Free energy of a spin-1 Heisenberg cluster of seven sites

Quantum spins a, b, c, d, e, f, g of size 1 have H = ΣJ S·S′ = a·b + a·c + b·c + b·e + c·d + d·e + d·f + d·g + f·g. With ħ and Boltzmann's constant 1, bound F = −T ln Z at T = 2.

Bounds are rounded outwards (lower ones down, upper ones up), and the gaps between them come from the printed numbers.

There are 3⁷ = 2187 states. With X = S(S + 1) = 2, the means mₙ of Hⁿ over them are m₁ = 0, m₂ = ΣJ²XX′/3 = (9×2²)/3 = 12 and, with two triangles, abc and dfg, m₃ = (2/3)ΣΠ(JX) − ΣJ³XX′/6 = (2/3)(2×8) − 36/6 = 14/3. Exact integer traces give the next ones as 3448/9, 11270/27, 482120/27, 2765042/81.

Adding angular momenta, (a·b + a·c + b·c) ≥ −3, e·(b + d) ≥ −3, c·d ≥ −2 and (d·f + d·g + f·g) ≥ −3, so H ≥ −11. Parallel spins give the ceiling 9.

Z/2187 is the mean over the spectrum of φ(x) = exp(−(1/2)x), whose derivatives alternate in sign. A Gauss, Radau or Lobatto rule replaces the spectrum by a few weighted nodes with the same first K moments. It fixes none, one or both of those two ends as nodes, and the others are the roots of an orthogonal polynomial. By Hermite's remainder it overestimates Z if it has a node at −11, and otherwise underestimates it.
K = 2: Radau gives (12/133) φ(−11) + (121/133) φ(12/11) ≈ 22.077 + 0.527, so F ≥ −21.617.
   Radau gives (27/31) φ(−4/3) + (4/31) φ(9) ≈ 1.6964 + 0.0014, so F ≤ −16.439.
K = 3: Lobatto gives 0.042334 φ(−11) + 0.87393 φ(−86/261) + 0.083737 φ(9) ≈ 10.36 + 1.03 + 0.0009, so F ≥ −20.247.
   Gauss, from the roots of 18x² − 7x − 216, gives 0.5280 φ((7 − √15601)/36) + 0.4720 φ((7 + √15601)/36) ≈ 2.715 + 0.076, so F ≤ −17.433.
K = 4: Radau, from the roots of 6117x² − 14125x − 60590, gives 0.015347 φ(−11) + 0.6367 φ(−2.198) + 0.34795 φ(4.507) ≈ 3.755 + 1.911 + 0.037, so F ≥ −18.863.
   Radau, from the roots of 3537x² + 8235x − 29630, gives 0.3571 φ(−4.284) + 0.6042 φ(1.956) + 0.03872 φ(9) ≈ 3.041 + 0.227 + 0.0004, so F ≤ −17.749.
K = 5: Lobatto, from the roots of 461643x² + 269837x − 4132498, gives 0.007458 φ(−11) + 0.4650 φ(−3.298) + 0.4983 φ(2.714) + 0.02924 φ(9) ≈ 1.825 + 2.419 + 0.128 + 0.0003, so F ≥ −18.332.
   Gauss, from the roots of x³ − 0.89517x² − 31.578x + 6.0753, gives 0.21253 φ(−5.2906) + 0.6197 φ(0.1916) + 0.1678 φ(5.994) ≈ 2.9941 + 0.5631 + 0.0084, so F ≤ −17.923.
K = 6: Radau, from the roots of x³ − 3.2749x² − 26.083x + 29.647, gives 0.003534 φ(−11) + 0.3093 φ(−4.330) + 0.5674 φ(1.043) + 0.1198 φ(6.561) ≈ 0.865 + 2.695 + 0.337 + 0.005, so F ≥ −18.104.
   Radau, from the roots of x³ + 3.054x² − 22.38x − 27.01, gives 0.13205 φ(−6.025) + 0.54766 φ(−1.101) + 0.30116 φ(4.072) + 0.019129 φ(9) ≈ 2.686 + 0.950 + 0.039 + 0.0002, so F ≤ −17.983.

Twenty traces took 4 s. Gaps are relative to −T ln 2187 − F, which is 2.63 at the last row's midpoint, and K = 11 is skipped.
K | F ≥ | F ≤ | gap
6 | −18.104 | −17.983 | 4.6%
7 | −18.035 | −18.003 | 1.2%
8 | −18.0171 | −18.0094 | 0.29%
9 | −18.0125 | −18.0108 | 0.065%
10 | −18.01154 | −18.01122 | 0.012%
12 | −18.0113084 | −18.0112989 | 0.00036%
13 | −18.0113024 | −18.0113009 | 5.7×10⁻⁵%
For the lower bound at K = 6, the bond-by-bond floor −18 gives −18.475, and the floor −8.65 from a certified diagonalization gives −18.050.

The susceptibility has χT = tr M²e^(−H/T)/Z, with M = ΣSᶻ. The same rules bound that trace, on the spectrum weighted by M², and it is divided by the opposite bound on Z. The mean of M² over all states is ΣX/3 = 14/3, that of M²H is (2/9)ΣJXX′ = 8, and higher powers of H give 1916/27, 8348/27, 228092/81, 4142764/243. With K = 12:
T | F ≥ | F ≤ | χT ≥ | χT ≤
8 | −62.257 | −62.256 | 3.781 | 3.782
4 | −32.186 | −32.185 | 3.110 | 3.111
2 | −18.012 | −18.011 | 2.249 | 2.250
1 | −12.025 | −12.018 | 1.48 | 1.51
1/2 | −10.19 | −9.79 | 0.42 | 3.06